Ground-space overlaps and the gap of a 5-state chain with a matrix-product ground state

On an infinite chain with the states |0⟩, |1⟩, |2⟩, |3⟩, |4⟩, Ω has amplitudes ⋯A(s₁)A(s₂)⋯, where
A(0) = [[0,0,1], [1,0,0], [0,2,0]]
A(1) = [[0,1,0], [0,0,1], [1,0,0]]
A(2) = [[1,0,0], [0,−3,0], [0,0,−1]]
A(3) = [[2,0,0], [0,1,0], [0,0,−2]]
A(4) = [[1,0,0], [0,1,0], [0,0,1]]
In H = Σhᵢ, each h projects 2 adjacent sites on the kernel of their density matrix in Ω. Bound the bulk gap Δ.

All bounds are rounded outwards (lower ones down, upper ones up). Percentages come from the printed bounds.

The entries of A(s₁)A(s₂) give the 2-site states that occur in Ω:
(1,1): |01⟩ + |10⟩ + |22⟩ + 2|23⟩ + |24⟩ + 2|32⟩ + 4|33⟩ + 2|34⟩ + |42⟩ + 2|43⟩ + |44⟩
(1,2): 2|00⟩ − 3|12⟩ + |13⟩ + |14⟩ + |21⟩ + 2|31⟩ + |41⟩
(1,3): −|02⟩ − 2|03⟩ + |04⟩ + |11⟩ + |20⟩ + 2|30⟩ + |40⟩
(2,1): |02⟩ + 2|03⟩ + |04⟩ + |11⟩ − 3|20⟩ + |30⟩ + |40⟩
(2,2): |01⟩ + 2|10⟩ + 9|22⟩ − 3|23⟩ − 3|24⟩ − 3|32⟩ + |33⟩ + |34⟩ − 3|42⟩ + |43⟩ + |44⟩
(2,3): |00⟩ − |12⟩ − 2|13⟩ + |14⟩ − 3|21⟩ + |31⟩ + |41⟩
(3,1): 2|00⟩ + |12⟩ + 2|13⟩ + |14⟩ − |21⟩ − 2|31⟩ + |41⟩
(3,2): −6|02⟩ + 2|03⟩ + 2|04⟩ + |11⟩ − 2|20⟩ − 4|30⟩ + 2|40⟩
(3,3): 2|01⟩ + |10⟩ + |22⟩ + 2|23⟩ − |24⟩ + 2|32⟩ + 4|33⟩ − 2|34⟩ − |42⟩ − 2|43⟩ + |44⟩
They span 9 of 25 dimensions. Products of length 2 span all 3×3 matrices and 3 sites have exactly 9 zero-energy states. So on any longer stretch those differ only by their end indices, and Ω is the infinite chain's only one.

Lower bounds. Let εₘ be the least nonzero level of m consecutive terms with open ends. Terms more than 1 apart commute, so their products are ≥ 0, and ‖h‖ ≤ 1. Squaring the block and adding its translates, as Knabe did, then gives Δ ≥ (mεₘ − 1)/(m − 1), which no length below makes positive. A semidefinite program also looks for a γ for which H² − γH splits into positive m-term pieces and positive distant products, so Δ ≥ γ.
m | largest matrix | εₘ ≥ | unknowns in the program | γ | seconds
2 | 47 | 0.1213 | 56 | fails (≈ −0.63) | 0.04
3 | 219 | 0.1128 | 2322 | fails (≈ −0.0058) | 7

The transfer map E(X) = ΣA(s)XA(s)ᵀ is [[6,1,1], [1,11,1], [1,4,6]] on X₁₁,X₂₂,X₃₃ and [[0,1,1], [2,2,1], [1,2,−4]] on X₁₂,X₂₃,X₃₁ (likewise transposed). From (x − 5)(x − 6)(x − 12)(x³ + 2x² − 13x − 11)² = 0 its top eigenvalue is λ = 12, with left eigenvector L = diag(1, 5, 1) and right R = diag(2, 7, 5). The next in modulus is 6, so the correlation length is 1.44.

Inner products of n-site ground states are entries of Eⁿ, here block by block:
E²: [[38,21,13], [18,126,18], [16,69,41]]; [[3,4,−3], [5,8,0], [0,−3,19]]
E³: [[262,321,137], [252,1476,252], [206,939,331]]; [[5,5,19], [16,21,13], [13,32,−79]]
They fix δ = ‖G_XY G_YZ − G_XYZ‖, where G projects on the zero-energy states of adjacent stretches X, Y, Z. Following Fannes, Nachtergaele and Werner, cover the chain by blocks XY of m terms, s = |X| = |Z| sites apart. Each is at least εₘ(1 − G), and those projectors add up to an operator with gap at least 1 − 2δ. Averaging over the s placements gives Δ ≥ (s/m)εₘ(1 − 2δ):
2+1+2 sites: δ ≤ 0.742, no bound
2+2+2 sites: δ ≤ 0.515, no bound
Longer blocks need no diagonalization, as H_XYZ ≥ (H_XY + H_YZ)/2 has at least (1 − δ)/2 times the gap of its parts. On 2+2+2 sites δ ≤ 0.515, so ε₅ ≥ 0.0273. Then 3+3+3 sites have δ ≤ 0.268, so Δ ≥ (3/5)·0.0273·0.464 ≥ 0.00760.
Nachtergaele's martingale method instead sorts an excitation by the leftmost site Z at which it leaves the ground space. If YZ has n sites and m terms, X is infinite and δ√n < 1, then Δ ≥ εₘ(1 − δ√n)²/m:
∞+2+1 sites: δ ≤ 0.329, δ√3 ≤ 0.57, Δ ≥ 0.1213·0.43²/2 ≥ 0.0112
∞+3+1 sites: δ ≤ 0.193, δ√4 ≤ 0.386, Δ ≥ 0.1128·0.614²/3 ≥ 0.0141

One site has density matrix [[43,0,0,0,0], [0,34,0,0,0], [0,0,322,−91,−108], [0,0,−91,63,29], [0,0,−108,29,42]]/504. A single mode Σₓe^(ikx)(Oₓ − ⟨O⟩)Ω is orthogonal to Ω, so Δ is at most its energy f/S, where f and S are the Fourier sums over all x of ⟨O₀†HOₓ⟩ and of the connected Cₓ = ⟨O₀†Oₓ⟩. Cₓ and S come from unrounded values. The 9 best distinct bounds from the |s⟩⟨t|, with k the best multiple of π/2 or π/3 for each O:
O | ⟨O⟩ | C₀, C₁, C₂ | f | k | S | Δ ≤
|0⟩⟨0| | 43/504 | 0.0780, 0.00281, 0.00238 | 0.0867 − 0.0323 cos k | 0 | 0.0960 | 0.567
|0⟩⟨1| | 0 | 17/252, 41/3024, −25/10368 | 0.05935 + 0.02929 cos k | 2π/3 | 0.05938 | 0.753
|0⟩⟨2| | 0 | 23/36, 7/864, 0.0112 | 0.4666 − 0.06404 cos k | 0 | 0.6858 | 0.587
|0⟩⟨4| | 0 | 1/12, 43/6048, 0.00247 | 0.066063 + 0.0012454 cos k | 0 | 0.10416 | 0.647
|1⟩⟨1| | 17/252 | 0.0629, −29/31752, −13/42336 | 0.0766 − 0.0295 cos k | 0 | 0.0603 | 0.782
|2⟩⟨0| | 0 | 43/504, 7/864, 0.0112 | 0.07614 + 0.008271 cos k | 0 | 0.1322 | 0.639
|2⟩⟨1| | 0 | 17/252, 13/1512, 0.0108 | 0.05837 + 0.008337 cos k | 0 | 0.1127 | 0.592
|2⟩⟨2| | 23/36 | 299/1296, 5/81, 5/162 | 0.2955 + 0.03877 cos k | 0 | 619/1296 | 0.700
|2⟩⟨3| | −13/72 | 479/5184, 125/5184, 0.0121 | 0.100 − 0.000454 cos k | 0 | 979/5184 | 0.528
Optimizing a plane wave of one tensor that replaces the A's on 1, 2, 3 sites (36, 180, 900 parameters, 6 s) gives Δ ≤ 0.150, 0.129, 0.124 at k = 0.

So 0.0141 ≤ Δ ≤ 0.124, a width of 89% of the upper bound. Overlapping blocks reach 6.1% of the upper bound, and the martingale method 11%.